Proving the ground-state spin of a complete bipartite graph of 2 and 6 sites as a site energy varies

The eight sites have one orbital each, and the 12 bonds are 2–3, 1–3, 1–4, 1–5, 1–6, 1–7, 1–8, 2–4, 2–5, 2–6, 2–7 and 2–8. The Hamiltonian is H = −t Σ hᵢⱼ + U Σ nᵢ↑nᵢ↓, where hᵢⱼ = Σσ (c†ᵢσ cⱼσ + h.c.) hops along a bond. Here t = 1 and U = 12, so energies are in units of t.

Let H(λ) be this Hamiltonian with the energy of site 1 raised by λ. E(S) is the finite model's lowest energy with seven electrons and total spin S. Which spin is lowest at each point of 0 ≤ λ ≤ 1.5?

Lower bounds are rounded down, intervals where the spin is proved are rounded inwards, and those that contain a crossing outwards. Percentages come from the printed intervals.

Values on a grid prove nothing in between, but each E is a minimum of functions linear in λ, and so is concave. It therefore lies above the chord through any two lower bounds, between their points, and below the straight line ⟨H(λ)⟩ of any one trial state, whose slope is that state's occupation of the shifted sites. The lower bounds below come from verified Cholesky factorizations (the numbers of multiplets are 2352 for S = 1/2 and 216 for S = 5/2; 12 s in all), and the lines from the lowest state at each point, rounded upwards.

λ | E(1/2) ≥ | line above E(1/2) | E(5/2) ≥ | line above E(5/2) | other spins ≥
0 | −3.8455 | −3.8454 + 0.8138λ | −3.7464 | −3.7463 + 0.6752λ | −3.8153
0.5 | −3.4542 | −3.8286 + 0.7491λ | −3.4328 | −3.7221 + 0.579λ | −3.4272
0.62 | −3.3653 | −3.8186 + 0.7314λ | −3.3647 | −3.7093 + 0.556λ | −3.3384
0.7 | −3.3073 | −3.8105 + 0.7191λ | −3.3208 | −3.6993 + 0.5409λ | −3.2803
1.5 | −2.7852 | −3.6598 + 0.5831λ | −2.9440 | −3.5541 + 0.4068λ | −2.7751

The lines above E(5/2) from λ = 0.7 and 1.5 meet at λ ≈ 1.0828, at a height of −3.1136. The nearest rival chord, under E(1/2), is at −3.0575 there and clears both ends too, so S = 5/2 on that whole interval. Between λ = 0.7 and 0.62, the chord under E(1/2) minus the line −3.6993 + 0.5409λ above E(5/2) goes from 0.01337 to −0.001358, which gives S = 5/2 from 0.7 down to 0.628. The points were chosen one at a time, each near the middle of a long stretch that was still open. Using every interval's chords and the lines from its two ends, they decide this much:

point added | proved | share of the range left open
0 and 1.5 | S = 1/2 on (0, 0.25); S = 5/2 on (0.98, 1.5) | 49%
0.5 | S = 1/2 on (0, 0.58); S = 5/2 on (0.74, 1.5) | 11%
0.7 | S = 1/2 on (0, 0.614); S = 5/2 on (0.631, 1.5) | 1.1%
0.62 | S = 1/2 on (0, 0.6223); S = 5/2 on (0.6243, 1.5) | 0.13%

The doublet and the sextet cross somewhere in 0.6223 ≤ λ ≤ 0.6243. At λ = 0.62 their lines' slopes are 0.7314 and 0.556, so raising λ favours the sextet.